One electron in LiHe₃⁸⁺, with neighbouring nuclei 0.5 bohr apart

Nuclei of charges 3, 2, 2 and 2 are fixed with the last three 0.5 bohr from the first, along perpendicular axes. In atomic units and in the continuum, an electron has h = −∇²/2 − Σ Zₖ/rₖ. Bound its lowest level E.

Final and intermediate bounds are rounded outwards (lower ones down, upper ones up), with their coefficients and those of P rounded in the safe direction and distances between nuclei down. Gaps come from the printed bounds.

1. The united atom. With kinetic shares 1/3, 2/9, 2/9, 2/9, h is an average of atoms of charge 9, so E ≥ −9²/2 = −40.5.

2. One function on each nucleus. With K = (κ² − ∇²)/2, each 1/rₖ is K/κ on e^(−κrₖ) and at most K/(2κ) on its K-orthogonal complement (Coulomb Sturmians). In K's inner product their normalized overlap is S = (1 + κd)e^(−κd) at distance d. So h's nth level is at least −κ²/2 if Σ Zₖ + λₙ ≤ 2κ, where λₙ is the nth largest eigenvalue of SₖₗZₗ.
At κ = 6.25, S is at most 0.1813 (d = 0.5) and 0.0653 (d = 0.5√2), and λ₁ is at most the largest row sum with the weights 1, 0.44, 0.44, 0.44:
nucleus 1: 3 + 2.64·0.1813 ≤ 3.479
nuclei 2, 3 and 4: 2 + (3·0.1813 + 1.76·0.0653)/0.44 ≤ 3.498
As 9 + 3.498 ≤ 2·6.25, E ≥ −6.25²/2 = −625/32 ≥ −19.54.

3. Sharing between pairs of nuclei. Take a charge 1 from each end of 1–2, 1–3, 1–4 and a charge 1/2 from each end of 2–3, 2–4, 3–4, and share the kinetic energy in proportion to charge. That makes h an average of diatomics h′ with charges 9/2 and 9/2. Rounding a length down only lowers the lowest level of h′ (Lieb and Simon). Let R be a diatomic's length, and r₁ and r₂ the distances to its ends. Put ξ = (r₁ + r₂)/R, η = (r₂ − r₁)/R, x = η² and ψ = (ξ + c)^σ·e^(−pξ)P(x), with σ = 9R/(2p) − 1. Then h′ψ/ψ + 2p²/R² = (GP/P − f)/(2r₁r₂), where y = 1/(ξ + c),
f = σ[2pc + σ + 1 − 2(p(c² − 1) + cσ)y + (σ − 1)(c² − 1)y²] and GP = (1 − x)(p²P − 2P′ − 4xP″) + 4xP′.
By Barta's inequality, P > 0 and GP ≥ P·max f prove that h′ is at least −2p²/R². P comes from the power series, and a polynomial is nonnegative on [0, 1] if its coefficients' running sums are.
R = 0.5, p = 1.63: σ = 4.5/3.26 − 1 ≈ 0.38037, and c = 0.9 gives f ≤ 1.642 − 0.024y + 0.045y² ≤ 1.642 for 0 < y ≤ 1/1.9. P = 1 + 0.507x + 0.075x² has GP − 1.642P = 0.0009 − 0.0003457x + 0.2290692x² − 0.1992675x³, with running sums 0.0009, 0.0005543, 0.2296235, 0.030356. So h′ ≥ −2·1.63²/0.5² ≥ −21.26.
R = 0.707, p = 2.13: σ = 6.363/4.26 − 1 ≈ 0.49366, and c = 0.9 gives f ≤ 2.631 − 0.039y + 0.048y² ≤ 2.631 for 0 < y ≤ 1/1.9. P = 1 + 0.952x + 0.249x² has GP − 2.631P = 0.0019 + 0.0015168x + 1.1354403x² − 1.1296881x³, with running sums 0.0019, 0.0034168, 1.1388571, 0.009169. So h′ ≥ −2·2.13²/0.707² ≥ −18.16.
Hence E ≥ −(2/3)·21.26 − (1/3)·18.16 = −1517/75 ≥ −20.23.

4. A trial state. Put (3 + 3s + s²)e^(−s) at the centre of charge, with s = 6.5r. Its kinetic energy is (3/22)·6.5², and its potential is 6.5·v(s), with v = 1/s − (1/s + 148/99 + 98s/99 + 4s²/11 + 2s³/27 + 2s⁴/297)e^(−2s).
Charge 3 at distance 0.5√(4/27): s ≤ 1.2510 and v ≥ 0.45010.
Charge 6 at distance 0.5√(19/27): s ≤ 2.7264 and v ≥ 0.32763.
So E ≤ (3/22)·6.5² − 6.5·(3·0.45010 + 6·0.32763) ≤ −15.79.

Result: −19.54 ≤ E ≤ −15.79. Relative to the trial state's total binding, 15.79, the gaps are 156% (united atom), 23.7% (Sturmians) and 28.1% (pairs of nuclei). A Gaussian basis gives −16.37 (uncertified), 3.17 above the lower bound and 0.58 below the upper. The nuclei repel by 18/0.5 + 12/(0.5√2) ≥ 52.97, so the total is at least 33.43, above the −9/2 of separated nuclei.

Second case. Nuclei of charges 3, 2, 2 and 2 are fixed with the last three 0.8 bohr from the first, along perpendicular axes.

1. The united atom. As in the last case.

2. One function on each nucleus.
At κ = 6.03, S is at most 0.0468 (d = 0.8) and 0.0086 (d = 0.8√2), and λ₁ is at most the largest row sum with the weights 1, 0.14, 0.14, 0.14:
nucleus 1: 3 + 0.84·0.0468 ≤ 3.040
nuclei 2, 3 and 4: 2 + (3·0.0468 + 0.56·0.0086)/0.14 ≤ 3.038
As 9 + 3.040 ≤ 2·6.03, E ≥ −6.03²/2 ≥ −18.19.

3. Sharing between pairs of nuclei. Take a charge 1 from each end of 1–2, 1–3, 1–4 and a charge 1/2 from each end of 2–3, 2–4, 3–4, and share the kinetic energy in proportion to charge. That makes h an average of diatomics h′ with charges 9/2 and 9/2. Rounding a length down only lowers the lowest level of h′ (Lieb and Simon).
R = 0.8, p = 2.33: σ = 7.2/4.66 − 1 ≈ 0.54506, and c = 0.89 gives f ≤ 3.103 + 0.052y² ≤ 3.118 for 0 < y ≤ 1/1.89. P = 1 + 1.155x + 0.347x² + 0.049x³ has GP − 3.118P = 0.0009 + 0.0061895x + 0.0015028x² + 0.2874058x³ − 0.2660161x⁴, with running sums 0.0009, 0.0070895, 0.0085923, 0.2959981, 0.029982. So h′ ≥ −2·2.33²/0.8² ≥ −16.97.
R = 1.13, p = 3.07: σ = 10.17/6.14 − 1 ≈ 0.65635, and c = 0.9 gives f ≤ 4.715 − 0.009y + 0.043y² ≤ 4.723 for 0 < y ≤ 1/1.9. P = 1 + 2.35x + 1.31x² + 0.34x³ has GP − 4.723P = 0.0019 + 0.004565x + 0.010974x² + 3.532027x³ − 3.204466x⁴, with running sums 0.0019, 0.006465, 0.017439, 3.549466, 0.345. So h′ ≥ −2·3.07²/1.13² ≥ −14.77.
Hence E ≥ −(2/3)·16.97 − (1/3)·14.77 = −4871/300 ≥ −16.24.

4. A ball around each nucleus. For any vector field F, −∇² ≥ div F − F². Take F outward, of size Z(1 − x²) with x = r/a, in disjoint balls of radius a, and zero outside. In a ball that leaves the potential −W, with W ≤ Z²(1 − x²)²/2 + 2Zx/a + Σ Zₖ/(dₖ − ax), summed over the other nuclei at distances dₖ. That sum is convex, so it lies below its chord. The resulting quartic is convex for x ≥ 0.6, and below that x² − x⁴/2 ≥ 0.82x². Outside the balls the attraction is harmonic, so it peaks on a surface, where it's below W. Hence E ≥ −max W.
Nucleus 1, a = 0.4: the chord runs from 6/0.8 = 7.5 to 6/0.4 = 15, so
W ≤ 12 + 22.5x − 9x² + 9x⁴/2 ≤ max(12 + 0.6·22.5 − 0.36·7.38, 30) = 30.
Nuclei 2, 3 and 4, a = 0.4: the chord runs from 3/0.8 + 4/1.131 ≤ 7.287 to 3/0.4 + 4/0.731 ≤ 12.98, so
W ≤ 9.287 + 15.70x − 4x² + 2x⁴ ≤ max(9.287 + 0.6·15.70 − 0.36·3.28, 22.987) ≤ 22.99.
So E ≥ −30.

5. A trial state. Put e^(−s) at nucleus 1, with s = 3.2r. Its kinetic energy is (1/2)·3.2², and its potential is 3.2·v(s), with v = 1/s − (1/s + 1)e^(−2s).
Charge 3 at the centre: v = 1.
Charge 6 at distance 0.8: s = 2.56 and v ≥ 0.38231.
So E ≤ (1/2)·3.2² − 3.2·(3 + 6·0.38231) ≤ −11.82.

Result: −16.24 ≤ E ≤ −11.82. Relative to the trial state's total binding, 11.82, the gaps are 243% (united atom), 53.9% (Sturmians), 37.4% (pairs of nuclei) and 154% (balls). A Gaussian basis gives −12.30 (uncertified). The nuclei repel by 18/0.8 + 12/(0.8√2) ≥ 33.10, so the total is at least 16.86, above the −9/2 of separated nuclei.

Third case. Nuclei of charges 3, 2, 2 and 2 are fixed with the last three 2 bohr from the first, along perpendicular axes.

1. The united atom. As in the last case.

2. A ball around each nucleus.
Nucleus 1, a = 1: the chord runs from 6/2 = 3 to 6 = 6, so
W ≤ 7.5 + 9x − 9x² + 9x⁴/2 ≤ max(7.5 + 0.6·9 − 0.36·7.38, 12) = 12.
Nuclei 2, 3 and 4, a = 1: the chord runs from 3/2 + 4/2.828 ≤ 2.915 to 3 + 4/1.828 ≤ 5.189, so
W ≤ 4.915 + 6.274x − 4x² + 2x⁴ ≤ max(4.915 + 0.6·6.274 − 0.36·3.28, 9.189) = 9.189.
So E ≥ −12.

3. A trial state. Put e^(−s) at nucleus 1, with s = 3r. Its kinetic energy is (1/2)·3², and its potential is 3·v(s), with v = 1/s − (1/s + 1)e^(−2s).
Charge 3 at the centre: v = 1.
Charge 6 at distance 2: s = 6 and v ≥ 0.16665.
So E ≤ (1/2)·3² − 3·(3 + 6·0.16665) ≤ −7.499.

Result: −12 ≤ E ≤ −7.499. Relative to the trial state's total binding, 7.499, the gaps are 440% (united atom) and 60.0% (balls). The nuclei repel by 18/2 + 12/(2√2) ≥ 13.242, so the total is at least 1.242, above the −9/2 of separated nuclei.